An electron in a layer with an electric field and a Neumann wall: Temple and Lehmann bounds

In effective atomic units, H = −½ d²/dz² − 0.01z acts in the 1D continuum region 0 < z < 10, with ψ = 0 at z = 0 and ∂ψ/∂z = 0 at z = 10. The electric force is 0.01, towards the right wall. Enclose E, the second level.

Bounds, including intermediate ones, are rounded outwards (lower ones down, upper ones up). Gaps and percentages come from the printed numbers.

If E < ρ ≤ E₃, the third level, then (H − E)(H − ρ) ≥ 0. That gives Temple's E ≥ ⟨H⟩ − variance/(ρ − ⟨H⟩) whenever ⟨H⟩ < ρ. Since −0.01z ≥ −0.1, and the third level without it is at least 0.3084, E₃ ≥ 0.2084. Rounding down, take ρ = 0.2.

Put z = 10x and write ψ = f(x). On 0 < x < 1,
  Hf = [−f″ − 20x f]/200.
The measure is dx, and f needs f(0) = 0 and f′(1) = 0. The first three basis functions are
  f₁ = 2x − x²,  Hf₁ = 1/100 − (1/5)x² + (1/10)x³
  f₂ = 3x² − 2x³,  Hf₂ = −3/100 + (3/50)x − (3/10)x³ + (1/5)x⁴
  f₃ = 4x³ − 3x⁴,  Hf₃ = −(3/25)x + (9/50)x² − (2/5)x⁴ + (3/10)x⁵
i, j | ⟨fᵢ, fⱼ⟩ | ⟨fᵢ, Hfⱼ⟩ | ⟨Hfᵢ, Hfⱼ⟩
1, 1 | 8/15 | −3/100 | 71/35000
1, 2 | 13/30 | −113/4200 | 1/625
2, 2 | 13/35 | −79/3500 | 473/315000
1, 3 | 38/105 | −1007/42000 | 143/105000
2, 3 | 9/28 | −823/42000 | 193/157500
3, 3 | 2/7 | −173/10500 | 37507/34650000

The 2×2 secular equation 910000ε² − 12040ε − 4121 = 0 has roots −0.061003 and 0.074235 (rounded up), so E ≤ 0.074235. Lehmann's vector, which maximizes the Temple bound, is near
  f = 6f₁ − 7f₂ = 12x − 27x² + 14x³,
  Hf = 27/100 − (21/50)x − (6/5)x² + (27/10)x³ − (7/5)x⁴,
with ⟨H⟩ = 37/500 ≈ 0.07400 and variance 0.006730. Subtracting 0.006730/0.126 ≈ 0.05341 gives E ≥ 0.0205.
The 3×3 secular equation ε³ − 0.3077273ε² − 0.004010985ε + 0.001147943 ≈ 0 has roots −0.061458, 0.060513 and 0.30868 (rounded up), so E ≤ 0.060513. Lehmann's vector is near
  f = 7f₁ + 3f₂ − 13f₃ = 14x + 2x² − 58x³ + 39x⁴,
  Hf = −1/50 + (87/50)x − (187/50)x² − (1/5)x³ + (29/5)x⁴ − (39/10)x⁵,
with ⟨H⟩ = 3197/52750 ≈ 0.060607 and variance 2.285e-4. Subtracting 2.285e-4/0.1394 ≈ 0.001639 gives E ≥ 0.05896.

More polynomials close the gap, which is given relative to Δ = E₃ − E ≈ 0.198:
functions | Ritz upper | Temple with Ritz's vector | Lehmann lower | gap/Δ | seconds
2 | 0.075 | 0.020 | 0.020 | 0.28 | 0.003
3 | 0.0606 | 0.0588 | 0.0589 | 0.0086 | 0.003
4 | 0.0605 | 0.0582 | 0.0593 | 0.0061 | 0.004
5 | 0.060239 | 0.060162 | 0.060210 | 1.5e-4 | 0.005
7 | 0.06023649 | 0.06023553 | 0.06023605 | 2.2e-6 | 0.01
9 | 0.06023647057 | 0.06023646900 | 0.06023646986 | 3.6e-9 | 0.01

The lower bound that each floor gives, with three functions (the last is min Hψ/ψ for a polynomial with two nodes):
floor | ρ | Lehmann
potential's minimum | 0.2084 | 0.05907
local energy | 0.258 | 0.05945
At ρ = 0.2, raising the lower bound from 0.0589 to 0.06023646986 closes 79% of the 3-function gap.

Local-energy bounds on the same level with ∂ψ/∂z = −σψ at z = 10:
σ | lower | upper
0 | 0.06023 | 0.06024
0.1 | 0.06854 | 0.06855
1 | 0.11305 | 0.11306
∞ (ψ = 0) | 0.14802 | 0.14803